¹⁹O in the d5/2–s1/2–d3/2 shell model with a contact force, spin 1/2

¹⁹O is modelled as three neutrons outside an inert ¹⁶O core, in the finite basis of the orbits 0d5/2, 1s1/2 and 0d3/2 at ε = 0, 0.9 and 5.1 MeV. They interact only through the contact force −C b³ δ(r₁ − r₂), for oscillator orbitals of length b, with C = 50 MeV. Bound E, the lowest of the 5 levels with spin I = 1/2.

Bounds are rounded outwards (lower ones down, upper ones up). Gaps come from the printed numbers.

Diagonal elements of the interaction V, in MeV:
d5/2–d5/2, J = 0, 2, 4: −2.50, −0.57, −0.24
d5/2–s1/2, J = 2, 3: −0.60, 0
d5/2–d3/2, J = 1…4: 0, −0.29, 0, −0.95
s1/2–s1/2, J = 0: −2.03
s1/2–d3/2, J = 1, 2: 0, −0.40
d3/2–d3/2, J = 0, 2: −1.67, −0.33
Between J = 0 pairs in d5/2, s1/2, d3/2, V ≈ [−2.50, −0.86, −2.04; −0.86, −2.03, −0.70; −2.04, −0.70, −1.67].

Average over all determinants of (d5/2)³. Pair counts times means of the unrounded V are 3·(−0.500) for d5/2–d5/2. With Σε = 0, this centroid, taken without regard to spin, is −1.50.

H is the sum over 3 pairs of V + (ε₁ + ε₂)/2, whose lowest eigenvalues are at least −3.573 (J = 0), −1.040 (J = 2), −0.730 (J = 0) and −0.355 (J = 4). So E ≥ 3·(−3.573) ≥ −10.72. By Sasaki's bound one pair state holds at most (3 − 1)/2 = one pair, so filling the multiplets gives E ≥ 1·(−3.573) + 2·(−1.040) ≥ −5.66.

Minimizing ⟨H⟩ over two-body density matrices that obey necessary conditions gives a lower bound. Coupled to good angular momentum, the matrix has 30 entries, with ⟨I²⟩ = 3/4. D, Q and G require ⟨O†O⟩ ≥ 0 for O = aa, a†a† and a†a, and T1 and T2 require ⟨O†O + OO†⟩ ≥ 0 for a†a†a† and a†a†a, in blocks labelled by the rank of O. Where a row's optimum clearly violates a block not yet imposed, one is named.
conditions | blocks, largest size | E ≥ | gap | violated eigenvalue | time
D | 5, 5 | −7.13 | 100% | G(1): −0.35 | 20 ms
DQ | 10, 5 | −7.13 | 100% | G(1): −0.35 | 20 ms
DG | 11, 8 | −4.68 | 47% | T1(3/2): −0.021 | 50 ms
DQG | 16, 8 | −4.68 | 47% | T1(3/2): −0.021 | 50 ms
+T1 | 22, 10 | −4.67 | 47% | T2(1/2): −0.011 | 70 ms
+T2 | 29, 32 | −4.64 | 46% | – | 0.2 s
From above, diagonalization (37 states, 10 ms) gives −2.49. So −4.64 ≤ E ≤ −2.49 MeV, with the lower bound from the +T2 row, whose own certificate isn't printed. Gaps to that upper bound are shares of 4.64 MeV, the depth of V's lowest eigenvalue.

In the trial state, the DQG certificate's squares make up its gap of 2.19 MeV (G 98%, D 2%). Of its 6 G blocks, these matter most. Listed, from unrounded values, are the lowest eigenvalue at the DQ optimum, the MeV lost if the block is dropped, its squares' value in the trial state, and the main transitions in its leading square.
block | eigenvalue | loss | value | transitions
(1) | −0.35 | 0.85 | 1.00 | 87% d3/2→d3/2, 8% s1/2→s1/2
(3) | −0.17 | 0.36 | 0.46 | 40% d5/2→d5/2, 36% d3/2→d5/2, 13% d3/2→d3/2
(2) | −0.16 | 0.0058 | 0.68 | 53% d3/2→s1/2, 17% s1/2→d5/2, 15% d3/2→d5/2

The orbits' occupations (uncertified), and the number of pairs in the fullest J = 0 state:
optimum | d5/2 | s1/2 | d3/2 | pairs
DQ | 2.07 | 0.71 | 0.22 | 1.99
DQG | 2.59 | 0.31 | 0.10 | 1.28
+T1 | 2.51 | 0.38 | 0.11 | 1.29
+T2 | 2.53 | 0.37 | 0.10 | 1.27
diagonalization | 1.94 | 1.00 | 0.06 | 0.99

The lowest level of each of these spins, with the same H, has these two lower bounds and upper bound:
I | DQG | +T2 | E ≤
1/2 | −4.68 | −4.64 | −2.49
3/2 | −4.41 | −4.25 | −1.88
5/2 | −3.91 | −3.57 | −3.08
7/2 | −3.17 | −2.58 | −0.43
9/2 | −2.16 | −1.18 | −1.10
11/2 | 2.42 | 3.31 | 3.32
These figures can't order I = 1/2 or 3/2 against I = 5/2. Above the I = 5/2 level, I = 9/2 lies at 1.90 to 2.47, I = 7/2 lies at 0.50 to 3.14 and I = 11/2 lies at 6.39 to 6.89 MeV.